Hydrogen in a hard sphere with a cubic field and a square-planar field

In atomic units and without spin, H = ½p² − 1/r + 0.1(x⁴ + y⁴ + z⁴ − 3x²y² − 3y²z² − 3z²x²) + 0.3(x⁴ − 6x²y² + y⁴) in the continuum ball r < 2, with ψ = 0 at its wall. Enclose E, the lowest level with L_z ≡ 2 mod 4, even parity in y and odd parity in z. Levels are counted within that sector.

Bounds are rounded outwards (lower ones and floors down, upper ones up). Gaps come from the printed numbers.

Split off U = 0.1(x⁴ + y⁴ + z⁴ − 3x²y² − 3y²z² − 3z²x²) + 0.3(x⁴ − 6x²y² + y⁴), which is at least −16/15 − 4.8 = −88/15 in the ball. The rest separates, and local energies bound its first levels:
level | orbital (m) | at least | with U = −88/15
1 | 4f (2) | 5.342 | −0.525
2 | 6h (2) | 10.245 | 4.378
3 | 5f (2) | 12.631 | 6.764
4 | 8k (2) | 16.326 | 10.459
5 | 8k (6) | 16.326 | 10.459
6 | 7h (2) | 20.185 | 14.318

Try f = r³(2 − r)Y(3, 2), where Y(ℓ, m) are normalized spherical harmonics with Condon–Shortley signs, taken real and going as cos mφ.
  (x⁴ + y⁴ + z⁴ − 3x²y² − 3y²z² − 3z²x²)Y(3, 2) = r⁴[−(2/33)Y(3, 2) − (20√11/429)Y(5, 2) + (5√858/858)Y(7, 6) + (0.21412)Y(7, 2)], and ⟨r⁴⟩ = 528/91.
  (x⁴ − 6x²y² + y⁴)Y(3, 2) = r⁴[(8/33)Y(3, 2) − (16√11/429)Y(5, 2) + (4√858/429)Y(7, 6) + (0.022839)Y(7, 2)], and ⟨r⁴⟩ = 528/91.
With ⟨½p²⟩ = 55/8 and ⟨1/r⟩ = 11/16, E ≤ 6.875 − 0.6875 − 16/455 + 192/455 ≤ 6.575, and the variance is 26.21. Temple's bound E ≥ ⟨H⟩ − variance/(ρ − ⟨H⟩) needs a floor ρ under level 2 but above ⟨H⟩, and 4.378 is too low.

To raise it, replace U by sU − (88/15)(1 − s), so that every level rises with s. A floor ρ for one level then stays valid at larger s. There, each negative root of (H − ρ)v = μ(H − ρ)²v in a basis gives a floor ρ + 1/μ for one of the levels below (Lehmann). With 100 polynomials, and each s chosen beforehand from their Ritz values:
s | floor used | new floors, from level 1 | seconds, given the matrices
0.55 | 14.318 for level 6 | 2.842, 7.797, 10.107, 13.619, 13.971 | 0.004
0.6 | 13.971 for level 5 | 3.147, 8.106, 10.410, 13.905 | 0.004
1 | 13.905 for level 4 | 5.582, 10.568, 12.819 | 0.004
With ρ = 10.568 as the floor for level 2, the single function f gives E ≥ 6.5743 − 26.21/3.994 ≥ 0.0. Two orthogonal functions, each normalized, do better:
function | row of H | row of H² | coefficient
r³(2 − r)Y(3, 2) | 6.5743, 3.1937 | 69.428, 136.074 | 50
r³(2 − r)(r − 3/2)Y(3, 2) | 3.1937, 16.3243 | 136.074, 531.198 | −13
That mixture has ⟨H⟩ ≈ 15042.7467/2669 ≈ 5.6361, ⟨H²⟩ ≈ 86446.262/2669 ≈ 32.389 and variance 0.623, so 5.50 ≤ E ≤ 5.64.

Lehmann's lower bound is Temple's for the best mixture. Here it and Ritz's upper bound use polynomials in r, x, y and z that vanish at the wall, and Δ ≈ 4.99 is the distance to level 2.
degree | functions | Lehmann from 10.568 | Ritz | gap/Δ | seconds, given the matrices
4 | 1 | 0.0 | 6.6 | 1.3 | 0.004
5 | 2 | 5.50 | 5.63 | 0.026 | 0.004
6 | 4 | 5.537 | 5.610 | 0.015 | 0.003
7 | 6 | 5.559 | 5.603 | 0.0088 | 0.003
8 | 10 | 5.571 | 5.589 | 0.0036 | 0.003
10 | 20 | 5.58181 | 5.58226 | 9.0e-5 | 0.003
12 | 35 | 5.582102 | 5.582195 | 1.9e-5 | 0.005
14 | 56 | 5.58217330 | 5.58217431 | 2.0e-7 | 0.004
The first floor, 4.378, is below E itself.

The best function has ⟨x⁴ + y⁴ + z⁴ − 3x²y² − 3y²z² − 3z²x²⟩ ≈ −0.395 (f has −0.352) and ⟨x⁴ − 6x²y² + y⁴⟩ ≈ 0.821 (f has 1.41), and its largest weights are 0.9961 on Y(3, 2), 0.0019 on Y(5, 2), 0.0018 on Y(7, 6), 1.1e-4 on Y(7, 2) and 2.3e-6 on Y(9, 6) (uncertified).

Scaling the applied fields:
factor | steps in s | level 2's floor before | after | lower | upper
0.1 | 1 | 9.658 | 10.283 | 5.36933 | 5.36934
0.3 | 1 | 8.485 | 10.354 | 5.42152 | 5.42153
0.7 | 2 | 6.138 | 10.483 | 5.51730 | 5.51731
1 | 3 | 4.378 | 10.568 | 5.58217 | 5.58218
1.3 | 3 | 2.618 | 10.644 | 5.64153 | 5.64154